Lower bounds from smaller clusters, for charges (−2, +3, −1, −1) of masses (10, 1, 1, 1)

Four point charges move in continuous three-dimensional space, with H = Σ pᵢ²/2mᵢ + Σᵢ<ⱼ qᵢqⱼ/rᵢⱼ and ħ = 1. Particles 1 to 4 have charges −2, +3, −1, −1 and masses 10, 1, 1, 1. E is the bottom of the spectrum, at zero total momentum, with identical particles symmetric in space. Labels such as 12 name groups of particles. Bound E by splitting H.

Bounds are rounded outwards (lower ones down, upper ones up). Gaps, and percentages of them, come from the printed numbers.

If H is split into pieces, E is at least the sum of their ground energies. An attraction −g/r with kinetic energy νk²/2, where the momentum k is conjugate to the separation, has the ground energy −g²/(2ν). An isolated pair has ν = 1/mᵢ + 1/mⱼ:
attracting pairs | g | ν | energy alone
12 | 6 | 1.1 | −16.36
23, 24 | 3 | 2 | −2.25

Drop the repulsions (13, 14, 34) and divide each particle's kinetic energy equally among its attractions. Rounded down, the pairs get ν₁₂ = 13/30; ν₂₃ = ν₂₄ = 4/3, so E ≥ −½[36/(13/30) + 2 × 9/(4/3)] ≥ −48.289. Better, particle 2 gives all to 12. Then ν₁₂ = 1.1; ν₂₃ = ν₂₄ = 1, and E ≥ −½[36/1.1 + 2 × 9/1] ≥ −25.364.

At zero total momentum p₁ can be eliminated, and any combination Σcₙpₙ with cⱼ − cᵢ = 1 (and c₁ = 0) is conjugate to the separation of i and j. A semidefinite program picks
k₁₂ = p₂ + 0.23p₃ + 0.23p₄, ν₁₂ = 1.058
k₂₃ = −0.12p₂ + 0.88p₃ + 0.02p₄, ν₂₃ = 1.341
k₂₄ = −0.12p₂ + 0.02p₃ + 0.88p₄, ν₂₄ = 1.341
To three decimals, Σνk² is 1.097p₂² + 1.095p₃² + 1.095p₄² + 0.197p₂·p₃ + 0.197p₂·p₄ + 0.206p₃·p₄, and twice the kinetic energy is 1.1p₂² + 1.1p₃² + 1.1p₄² + 0.2p₂·p₃ + 0.2p₂·p₄ + 0.2p₃·p₄. Unrounded, the latter minus the former is positive semidefinite. So E ≥ −½[36/1.058 + 2 × 9/1.341] ≥ −23.725.

A triple can also keep part of a repulsion. Each takes a positive part of the kinetic form, which fixes its three ν (rounded here, with their shares of the isolated values; the rest of each is spent in triples that lack that pair). Its energy is at least inf (hφ)/φ for its Hamiltonian h and any φ > 0 (Barta). Here log φ is a polynomial of 255 terms in compactified distances, and Bernstein expansions verify the infimum. With optimized shares:
123 (and likewise 124): potential −3/r₁₂ − 2.07/r₂₃ + 2/r₁₃, with ν₁₂ = 0.5498 (50%), ν₂₃ = 0.7463 (37%), ν₁₃ = 0.1661 (15%). Its pair 12 alone would have −8.185, and the triple is above −8.2228.
234: potential −0.93/r₂₃ − 0.93/r₂₄ + 1/r₃₄, with ν₂₃ = 0.9317 (47%), ν₂₄ = 0.9317 (47%), ν₃₄ = 1.5689 (78%). Its pair 23 alone would have −0.4642, and the triple is above −0.4712.
So E ≥ −2 × 8.2228 − 0.4712 ≥ −16.917.

From above, 200 correlated Gaussians give E ≤ −16.822, in ball arithmetic. Relative to that energy:
pieces | E ≥ | gap | seconds
pairs, equal shares | −48.289 | 187% | –
pairs, tuned shares | −25.364 | 51% | –
pairs, mixed momenta | −23.725 | 41% | 0.03
triples | −16.917 | 0.56% | 36
Thus −16.917 ≤ E ≤ −16.822, from the row for triples. Triples close 99% of the gap that pairs leave.

The rest is uncertified. The triples' own trial energies add up to −16.873, so up to about 46% of their gap comes from bounding them, and the rest from the splitting. With the repulsions dropped, the best triples would give about −23.3. In the Gaussian state the repulsion is 2.30 (13, 14) and 0.270 (34), or 37% of the pairs' gap of 6.903. Each triple's mean in that state exceeds its bound. The last column is the loss, relative to |E|, of the best splitting without that triple and its copies.
triple | mean | excess, over all copies | loss without it
123 (×2) | −8.1875 | 0.0706 | 32%
234 | −0.4478 | 0.0234 | 2.3%

The relaxations' optimal ⟨1/r⟩, beside the Gaussian state's:
pairs | coupling | pairs' optimum | triples' optimum | Gaussians
12 | −6 | 5.67 | 5.4 | 5.45
13, 14 | +2 | dropped | 0.61 | 0.575
23, 24 | −3 | 2.24 | 0.63 | 0.581
34 | +1 | dropped | 0.26 | 0.270